Certified correlations of the spin-½ Heisenberg strip of corner-sharing triangles with pendant spins

Each cell n ∈ ℤ has spins aₙ, bₙ and cₙ of length ½ (ħ = 1), and

H = Σₙ [aₙ·bₙ + bₙ·aₙ₊₁ + aₙ·aₙ₊₁ + bₙ·cₙ].

Bound the mean of O = aₙ·aₙ₊₁, averaged over n, in every ground state, and then other correlations.

Bounds, including those on probabilities, are rounded outwards (lower ones down, upper ones up). Widths and probabilities come from the printed bounds.

The spectrum of O runs from −0.75 to 0.25. A matrix-product state of bond dimension χ = 48 has energy at most U = −1.2758 per cell. A ground state of H is a trial state for H + tΣₙO, so if that operator's energy is at least L(t), then t⟨O⟩ ≥ L(t) − U.

For t = −0.5, that operator is the sum of the translates of

K = a₁·b₁ + b₁·a₂ + 0.5 a₁·a₂ + b₁·c₁.

For total spin 0, with a₁ + b₁ of length 0 or 1, the matrix is [[−3/4, √3/8], [√3/8, −1]]. The sectors of K begin at −1.125 for total spin 0, −1.125 for 1 and 0.875 for 2. So ⟨O⟩ ≤ (−1.125 + 1.2758)/(−0.5) ≤ −0.301.

Averaged over translations, any state's density matrix on the consecutive sites a₁, b₁, c₁, a₂, b₂, c₂, a₃, b₃, c₃, a₄, b₄ (written a₁…b₄) has equal marginals on its first and last eight spins. Minimizing the energy over all such matrices, at round values of t picked with hindsight from the optimization below, gives:

t | L(t) | ⟨O⟩
−1 | −1.201 | ≤ −0.074
−0.5 | −1.103 | ≤ −0.345
−0.2 | −1.2159 | ≤ −0.299
1 | −1.779 | ≥ −0.504
2 | −2.270 | ≥ −0.498
5 | −3.761 | ≥ −0.498

With t optimized for each side, and shown rounded, the interval closes as follows. Each row rests on separate certificates, which are not printed. At infinite t, H drops out, which leaves a bound on O alone, such as an end of its spectrum. Widths are fractions of the operator's spectral range.

best cluster tried of each length, by L(0) | L(0) | best t (lower, upper) | ⟨O⟩ | width | time
a₁…a₂ | −1.50001 | ∞, −0.50 | −0.75 to −0.301 | 45% | 0.04 s
a₁…b₂ | −1.50001 | ∞, −0.50 | −0.75 to −0.301 | 45% | 0.05 s
a₁…c₂ | −1.50001 | ∞, −0.50 | −0.75 to −0.301 | 45% | 0.07 s
a₁…a₃ | −1.329 | 7.3, −0.496 | −0.499 to −0.332 | 17% | 0.1 s
c₁…a₄ | −1.324 | 7.1, −0.486 | −0.499 to −0.346 | 15% | 0.1 s
a₁…c₃ | −1.313 | 4.6, −0.483 | −0.498 to −0.358 | 14% | 0.3 s
c₁…c₄ | −1.310 | 4.2, −0.48 | −0.498 to −0.358 | 14% | 0.8 s
a₁…b₄ | −1.305 | 2.9, −0.487 | −0.497 to −0.359 | 14% | 4 s

Without any U, a₁…b₄ allows −0.501 to 0.25; with U = −0.62499 (χ = 1), −0.501 to 0.25; with U = −1.121 (χ = 2), −0.501 to −0.041; with U = −1.261 (χ = 4), −0.500 to −0.328.

The same method bounds other means. The last two columns, from the density matrix that gives L(0) and from the trial state, are uncertified.

operator | spectral range | proved on a₁…b₄ | width | at L(0) | trial state
aₙ·bₙ | 1 | −0.229 to 0.064 | 29% | −0.065 | −0.093
aₙ·aₙ₊₁ | 1 | −0.497 to −0.359 | 14% | −0.452 | −0.387
bₙ·cₙ | 1 | −0.749 to −0.652 | 9.7% | −0.722 | −0.702
cₙ·aₙ₊₁ | 1 | −0.081 to 0.165 | 25% | 0.051 | 0.070
cₙ·bₙ₊₁ | 1 | −0.100 to 0.093 | 19% | 0.002 | −0.004
bₙ·bₙ₊₁ | 1 | −0.099 to 0.089 | 19% | 0.002 | 0.009
cₙ·cₙ₊₁ | 1 | −0.113 to 0.085 | 20% | −0.006 | −0.003
aₙ·bₙ₊₁ | 1 | −0.065 to 0.132 | 20% | 0.045 | 0.047
cₙ·aₙ₊₂ | 1 | −0.178 to 0.062 | 24% | −0.056 | −0.061

These averages over n have consequences. The spins aₙ and aₙ₊₁ are entangled for at least some n, as −0.359 < −0.25, the limit for separable states, and form a singlet with mean probability 60.9 to 74.7%. The spins bₙ and cₙ are entangled for at least some n, as −0.652 < −0.25, and form a singlet with mean probability 90.2 to 99.9%. The signs of ⟨aₙ·bₙ⟩, ⟨cₙ·aₙ₊₁⟩, ⟨cₙ·bₙ₊₁⟩, ⟨bₙ·bₙ₊₁⟩, ⟨cₙ·cₙ₊₁⟩, ⟨aₙ·bₙ₊₁⟩ and ⟨cₙ·aₙ₊₂⟩ stay open.